Intermediate Hamiltonians for a soft-core van der Waals well in two dimensions

In the continuum in two dimensions, H = −∇² + V(r) (ħ = 1, mass ½), with V(r) = −15/(1 + r⁶). Bound the lowest level E with |m| = 1 and with |m| = 2, by splitting off a solvable Coulomb Hamiltonian H₀ and projecting the rest on N functions. Errors, in brackets, are relative to the binding energy.

Bounds are rounded outwards (lower ones down, upper ones up), and the Sturmians' κ and Z in the safe direction. Errors come from the printed numbers.

Write H = H₀ + W with W > 0. By Cauchy–Schwarz, W ≥ Σ|i⟩(B⁻¹)ᵢⱼ⟨j| for any N functions, where Bᵢⱼ = ⟨i|1/W|j⟩. Bazley takes H₀'s lowest eigenstates, so the levels are bounded below by those of an N×N matrix, but capped at the first level of H₀ that is left out. Ritz's upper bound uses ⟨i|W|j⟩ in place of B⁻¹. Integrals and eigenvalues are enclosed in interval arithmetic, and errors are measured from the middle of a validated node count's interval. The tables give that matrix's lowest eigenvalue, the cap, and the resulting bounds.

For |m| = 1, −5.29199 < E < −5.29198. The base potential −10.1/r leaves W = 10.1/r − 15/(1 + r⁶). H₀'s levels begin −10201/900, −4.0804 and about −2.08184, and its first two reduced radial functions are r^(3/2) e^(−101r/30) and (1 − 101r/75)r^(3/2) e^(−101r/50). In the first, ⟨1/W⟩ ≈ 0.389766, whose inverse 2.56564 replaces ⟨W⟩ ≈ 9.71835. For N = 2, with normalized functions, B ≈ [[0.389766, −0.0364618], [−0.0364618, 0.216132]] and B⁻¹ ≈ [[2.60678, 0.439768], [0.439768, 4.70099]].
N | matrix's lowest | cap | lower | Ritz
1 | −8.769 | −4.0804 | −8.77 (66%) | −1.61 (70%)
2 | −8.748 | −2.08184 | −8.75 (65%) | −3.21 (39%)
3 | −8.730 | −1.25938 | −8.73 (65%) | −3.42 (35%)
4 | −8.718 | −0.843058 | −8.72 (65%) | −3.51 (34%)
6 | −8.707 | −0.453378 | −8.71 (65%) | −3.58 (32%)

The deeper base −34/r, tuned for N = 6, has the levels −1156/9, −46.24 and −1156/49. In its lowest state, ⟨1/W⟩ ≈ 0.00576200, whose inverse 173.551 replaces ⟨W⟩ ≈ 241.895. For N = 2, with normalized functions, B ≈ [[0.00576200, −0.00248343], [−0.00248343, 0.0202964]] and B⁻¹ ≈ [[183.213, 22.4176], [22.4176, 52.0128]].
N | matrix's lowest | cap | lower | Ritz
1 | 45.11 | −46.24 | −46.3 (775%) | 114 (2250%)
2 | −2.936 | −1156/49 | −23.6 (346%) | −0.04 (99%)
3 | −5.3102 | −1156/81 | −14.28 (170%) | −5.192 (1.9%)
4 | −5.3132 | −1156/121 | −9.56 (81%) | −5.212 (1.5%)
6 | −5.3165 | −1156/225 | −5.317 (0.47%) | −5.245 (0.89%)
The cap sets the lower bound on E at N = 1, 2, 3 and 4.

Bound Coulomb states are not complete, but the Sturmians Sₙ, which are r^(3/2) e^(−κr) times Laguerre polynomials orthonormal in the weight 1/r, are. With a base −Z/r, they make H₀ + κ² diagonal, with entries 2κ(n + 1.5) − Z for n = 0, 1, …. Projecting W on Sₙ/r then proves E ≥ −κ² if that diagonal plus B⁻¹ is positive, and no omitted entry is negative. Any Z ≥ 9.6 keeps W positive, and Z is taken about as large as the omitted entries allow. The Ritz column uses its own κ, at which −κ² is its result. For N = 1, κ = 2.47 and Z = 12.3 give the entries −4.89 and 0.05, and B⁻¹ ≈ 4.91278 lifts the first to 0.023. For N = 2, κ = 2.342 and Z = 16.3 give the entries −9.274, −4.59 and 0.094. Then B ≈ [[0.10772958, −0.0033255264], [−0.0033255264, 0.080686622]], and the sum [[0.020327, 0.38307], [0.38307, 7.8194]] has determinant 0.012.
N | κ | Z | lower | Sturmian Ritz | time
1 | 2.47 | 12.3 | −6.11 (15%) | −4.53 (14%) | 0.3 s
2 | 2.342 | 16.3 | −5.49 (3.7%) | −4.57 (14%) | 0.7 s
3 | 2.319 | 20 | −5.378 (1.6%) | −5.01 (5.3%) | 1.1 s
4 | 2.3085 | 25 | −5.330 (0.72%) | −5.225 (1.3%) | 1.6 s
6 | 2.3023 | 34 | −5.3006 (0.16%) | −5.246 (0.87%) | 2.6 s
From below, six Sturmians beat the best result with six bound states.

For |m| = 2, −0.1262 < E < −0.1261. With the base −10.1/r, H₀'s levels begin −4.0804, −10201/4900 and about −1.25938, and its first two reduced radial functions are r^(5/2) e^(−101r/50) and (1 − 101r/175)r^(5/2) e^(−101r/70). In the first, ⟨1/W⟩ ≈ 0.335511, whose inverse 2.98053 replaces ⟨W⟩ ≈ 4.19850. For N = 2, with normalized functions, B ≈ [[0.335511, 0.0517100], [0.0517100, 0.382751]] and B⁻¹ ≈ [[3.04391, −0.411235], [−0.411235, 2.66822]].
N | matrix's lowest | cap | lower | Ritz
1 | −1.0999 | −2.08184 | −2.09 (1560%) | 0.119 (194%)
2 | −1.135 | −1.25938 | −1.26 (899%) | 0.118 (194%)
3 | −1.137 | −0.843058 | −1.14 (804%) | 0.065 (152%)
4 | −1.134 | −0.603609 | −1.14 (804%) | 0.064 (151%)
6 | −1.1304 | −0.352976 | −1.14 (804%) | 0.041 (133%)
The cap sets the lower bound on E at N = 1 and 2.

The deeper base −12/r, tuned for N = 6, has the levels −5.76, −144/49 and −16/9. In its lowest state, ⟨1/W⟩ ≈ 0.192462, whose inverse 5.19583 replaces ⟨W⟩ ≈ 5.82324. For N = 2, with normalized functions, B ≈ [[0.192462, 0.00336296], [0.00336296, 0.251253]] and B⁻¹ ≈ [[5.19705, −0.0695612], [−0.0695612, 3.98098]].
N | matrix's lowest | cap | lower | Ritz
1 | −0.5642 | −144/49 | −2.94 (2230%) | 0.064 (151%)
2 | −0.5660 | −16/9 | −1.78 (1310%) | 0.044 (135%)
3 | −0.5698 | −144/121 | −1.20 (851%) | 0.021 (117%)
4 | −0.5705 | −144/169 | −0.853 (576%) | 0.021 (117%)
6 | −0.5708 | −144/289 | −0.571 (353%) | 0.018 (114%)
The cap sets the lower bound on E at N = 1, 2, 3 and 4.

With Sturmians, the entries are 2κ(n + 2.5) − Z. For N = 1, κ = 1.45 and Z = 10.1 give the entries −2.85 and 0.05, and B⁻¹ ≈ 3.75049 lifts the first to 0.90. For N = 2, κ = 1.166 and Z = 10.2 give the entries −4.37, −2.038 and 0.294. Then B ≈ [[0.1808606, 0.1082221], [0.1082221, 0.2461118]], and the sum [[3.13343, −3.29946], [−3.29946, 3.47606]] has determinant 0.0056.
N | κ | Z | lower | Sturmian Ritz | time
1 | 1.45 | 10.1 | −2.11 (1570%) | none found | 0.2 s
2 | 1.166 | 10.2 | −1.36 (978%) | none found | 0.7 s
3 | 0.986 | 10.7 | −0.973 (671%) | none found | 1.1 s
4 | 0.873 | 11.2 | −0.763 (505%) | none found | 1.6 s
6 | 0.732 | 12.2 | −0.536 (325%) | none found | 2.3 s
From below, six Sturmians beat the best result with six bound states.